Closed-form bounds for a C₂₁H₁₅ radical with four hexagons in the Hubbard model

The molecule is C₂₁H₁₅, with the SMILES [CH2]c1cc2cc3cccc(C=C)c3cc2c2ccccc12. Its 21 carbons, numbered in that order, have one π orbital each, and the 24 bonds are 1–2–…–12, 13–14–…–21, 2–21, 4–15, 6–13, 10–13 and 16–21. The Hamiltonian is H = −t Σ hᵢⱼ + U Σ nᵢ↑nᵢ↓, where hᵢⱼ = Σσ (c†ᵢσ cⱼσ + h.c.) hops along a bond. Here t = 1 and U = 12, so energies are in units of t.

We bracket E₀, the lowest energy of this finite lattice model with 21 π electrons, from the bond graph and its spectrum. Working figures are rounded, while bounds come from interval arithmetic.

Bounds are rounded outwards (lower ones down, upper ones up), and working figures to the nearest. Gaps and percentages come from the printed bounds, and a percentage after “at least” is rounded down.

The graph is bipartite, with the 11 atoms 1, 3, 5, 7, 9, 11, 13, 15, 17, 19 and 21 on one sublattice and 10 on the other, so by Lieb's theorem the ground state has spin 1/2. Its adjacency matrix A has one zero eigenvalue, and the others are ±x, where y = x² solves y¹⁰ − 24y⁹ + 241y⁸ − … + 120 = 0. So x = 2.51920, 2.25302, 1.81850, 1.62723, 1.51398, 1.19864, 1.13815, 0.85412, 0.81406 and 0.45417. Dropping the repulsion gives E₀ ≥ −2Σx ≥ −28.383.

At half filling the repulsion equals 6Σ(nᵢ − 1)². Give each atom all of its repulsion and half of each hop. Its d neighbours act as one orbital with hopping √d/2, so that star's lowest energy is 3 − √(9 + d). With two of degree 1, 11 of degree 2 and eight of degree 3, E₀ ≥ −2×0.1623 − 11×0.3167 − 8×0.4642 = −7.5219.

Langer and Mattis's bound splits H − 63 by spin, into two copies of Tσ + 3Σsᵢ(nᵢσ − ½), where Tσ is one spin's hopping and sᵢ = 2nᵢ,−σ − 1 = ±1 is conserved. With s the diagonal matrix of those signs, each is at least −½tr√(A² + 9 − 3(As + sA)). Changing sign on one sublattice reverses only the last term, so by concavity it can be dropped:
E₀ ≥ 63 − tr√(A² + 9) ≈ 63 − 2(3.9174 + 3.7518 + 3.5081 + 3.4129 + 3.3604 + 3.2306 + 3.2086 + 3.1192 + 3.1085 + 3.0342) − 3 = −7.3034, and the certified bound is E₀ ≥ −7.304.

For upper bounds, let the two spins fill the negative levels of −A with opposite staggered potentials ±Δ. At Δ = 5.8, with ω = √(x² + Δ²), each eigenvalue ±x contributes −x²/ω to the hopping energy and Δ/ω to the total staggered moment.

x | eigenvalues | ω | x²/ω | Δ/ω
2.51920 | 2 | 6.32348 | 1.00362 | 0.91722
2.25302 | 2 | 6.22223 | 0.81580 | 0.93214
1.81850 | 2 | 6.07840 | 0.54405 | 0.95420
1.62723 | 2 | 6.02394 | 0.43956 | 0.96282
1.51398 | 2 | 5.99434 | 0.38238 | 0.96758
1.19864 | 2 | 5.92256 | 0.24259 | 0.97931
1.13815 | 2 | 5.91062 | 0.21916 | 0.98128
0.85412 | 2 | 5.86255 | 0.12444 | 0.98933
0.81406 | 2 | 5.85685 | 0.11315 | 0.99029
0.45417 | 2 | 5.81775 | 0.03546 | 0.99695
0.00000 | 1 | 5.80000 | 0.00000 | 1.00000

The hopping energy is −7.84042, and the moment per atom is m = 0.968678. Each atom's double occupancy is (1 − mᵢ²)/4, and uneven moments only lower the total, so this spin-density wave's repulsion is at most 63(1 − m²) ≈ 3.88476, and E₀ ≤ −3.955. A self-consistent unrestricted determinant reaches −3.960, with |n↑ − n↓| = 0.99 (1, 12), 0.97 (3, 5, 7, 8, 9, 11, 14, 17, 18, 19, 20) and 0.96 (2, 4, 6, 10, 13, 15, 16, 21) on the atoms in brackets.

A product of singlets puts the six-electron ground state on the hexagons {4, 5, 6, 13, 14, 15} and {16, 17, 18, 19, 20, 21} (at most −1.3998 each) and the two-electron one on 2–3, 7–8, 9–10 and 11–12 (6 − √40 = −0.3246 each), and leaves one electron on atom 1. The other eight bonds average to zero, so E₀ ≤ −4.097.

With the product of singlets, −7.304 ≤ E₀ ≤ −4.097, a gap of 78% of that state's binding energy from separate atoms. A matrix-product state of bond dimension 200 reaches −5.162, so at least 33% of that gap is on the upper side. Redoing the closed-form constructions at other U gives:

U | E₀ ≥ | ≤ spin-density wave | ≤ product of singlets | gap to the best of these
0.5 | −26.022 | −25.763 | −21.612 | 1.0%
1 | −23.930 | −23.152 | −19.448 | 3.4%
2 | −20.443 | −18.018 | −15.763 | 13%
4 | −15.508 | −10.974 | −10.651 | 41%
8 | −10.074 | −5.854 | −5.984 | 68%
16 | −5.680 | −2.981 | −3.105 | 83%